Free energy of the spin-½ Heisenberg antiferromagnet on the maple-leaf lattice with two types of bond at T = 3

The infinite maple-leaf lattice has sites A to F in each cell (x,y). With a bare letter meaning cell 0, the bonds of type 1 are the translates of A–B, A–C, A–D, A–E(0,−1), B–C, B–D(−1,0), B–F(0,−1), C–E(−1,0), C–F, D–E, D–F and E–F; those of type 2 are the translates of A–F(0,−1), B–E(−1,0) and C–D. Each site has Pauli matrices σ = (X, Y, Z), and H is the sum of σᵢ·σⱼ over bonds of type 1 and (1/4) σᵢ·σⱼ over bonds of type 2. Bound f = −T ln tr e^(−H/T) per site.

Bounds are rounded outwards (lower ones down, upper ones up). Gaps and their scale Δ come from the printed numbers, and Δ is rounded up.

Cover the lattice with copies of a tile of N sites. The product of their Gibbs states gives Nf ≤ −T ln tr e^(−H_tile/T) + ⟨cut bonds⟩ (Gibbs–Bogoliubov). For a lower bound, put bonds related by H's symmetries in one class, and divide each coupling in the tile by the share of its class that the tiles keep. H is then the mean of that tiling's symmetric images, and as f is concave in H, Nf is at least the scaled tile's free energy.

The tile 1 = A, 2 = B, 3 = C, 4 = D, 5 = E, 6 = F has these levels.
total spin 0: −10.161, −31/4, −5.616, −4.198, 2.974
total spin 1: −8.295, −6.951, −5.951, −5.093, −2.295, −1.112, −0.003, 0.921, 4.029
total spin 2: the characteristic polynomial has the factor 64E³ − 496E² + 620E + 131, and the levels are −7/4, −0.184, 1.824, 9/4, 6.110
total spin 3: 33/4
With them unrounded, the trace is e^(3.39) + 3e^(2.76) + e^(31/12) + 3e^(2.32) + 3e^(1.98) + … ≈ 207.25, and the cut bonds average zero, so f ≤ −2.6669. Scaling 1–4, 3–4, 3–6 by 3 makes the trace e^(6.72) + 3e^(6.26) + e^(15/4) + 3e^(3.29) + 4e^(11/4) + … ≈ 2692, so f ≥ −3.9491.

These are the bounds from the tiles found to keep the most squared coupling, with times that leave out that search.
N | bonds kept | f ≥ | f ≤ | time
6 | 9 of 15 | −3.9491 | −2.6669 | 0.03 s
12 | 21 of 30 | −3.4318 | −2.7394 | 2 s

Now order the sites by y, then x, then letter. Give each a shield, a few earlier sites, and let h be its bonds to earlier sites. By strong subadditivity, f is at least the mean over sites of ⟨h⟩ − T[S(site and shield) − S(shield)]. Each term alone is at least −T ln λmax(R), where R is e^(−h/T) traced over the site.
A has the earlier neighbours F(0,−1), E(0,−1), and R has eigenvalues 2.257, 2.526 (×3). Its shield then grows by E(−1,0), D(−1,0), F(1,−1).
B has the earlier neighbours A, E(−1,0), D(−1,0), F(0,−1), and R has eigenvalues 2.257 (×2), 2.526 (×6), 4.045 (×3), 4.718 (×5). Its shield then grows by F(1,−1).
C has the earlier neighbours B, A, E(−1,0), and R has eigenvalues 2.434 (×4), 4.431 (×4). Its shield then grows by F(1,−1), E(1,−1).
D has the earlier neighbours C, A, and R has eigenvalues 2.257, 2.526 (×3). Its shield then grows by F(1,−1), E(1,−1), F(2,−1).
E has the earlier neighbour D, and R = 2.434. Its shield then grows by C, F(1,−1), E(1,−1), F(2,−1).
F has the earlier neighbours E, D, C, and R has eigenvalues 2.434 (×4), 4.431 (×4). Its shield then grows by E(−1,0), F(−1,0).
So −(1/2) ln(2.526 × 4.718 × 4.431 × 2.526 × 2.434 × 4.431) gives f ≥ −3.64. The Markov entropy decomposition instead minimizes that mean over density matrices that agree wherever their images under H's symmetries overlap, with shields grown to k sites. Its gap to the best tiling's f ≤ −2.7394 is given relative to Δ = 0.953, the most that the best lower bound lets f lie below −T ln 2.
k | unknown averages | f ≥ | gap/Δ | time
1 | 31 | −3.1423 | 42% | 0.5 s
2 | 31 | −3.1044 | 38% | 0.3 s
3 | 46 | −3.0680 | 34% | 0.4 s
4 | 115 | −3.0359 | 31% | 0.9 s
5 | 493 | −3.0318 | 31% | 4 s

These are some uncertified averages in the density matrices that attain those bounds.
average | k = 1 | k = 2 | k = 5
⟨XX⟩ on A, B | −0.244 | −0.241 | −0.236
⟨XX⟩ on A, D | −0.413 | −0.406 | −0.360
⟨XX⟩ on A, F(0,−1) | 0.065 | 0.076 | 0.060
⟨ZZ⟩ on A, E(−1,0) | 0.231 | 0.119 | 0.064
⟨ZZ⟩ on A, D(−1,0) | 0.116 | 0.192 | 0.051
⟨ZZ⟩ on E(−1,0), F(0,−1) | −0.246 | −0.197 | −0.022
⟨ZZ⟩ on D(−1,0), F(0,−1) | 0.329 | 0.312 | 0.097

With translations as the only lattice symmetry, k = 4 gives −3.0394. For comparison, the high-temperature series −T ln 2 − (195/64)T⁻¹ − (33/128)T⁻² + (12417/2048)T⁻³ is no bound. It is set beside the bounds on f here.
T | k = 4 ≥ | tiles ≤ | series
12 | −8.573 | −8.505 | −8.570
6 | −4.663 | −4.524 | −4.646
3 | −3.036 | −2.739 | −2.899
3/2 | −2.631 | −2.059 | −1.389
3/4 | −2.626 | −1.850 | 9.331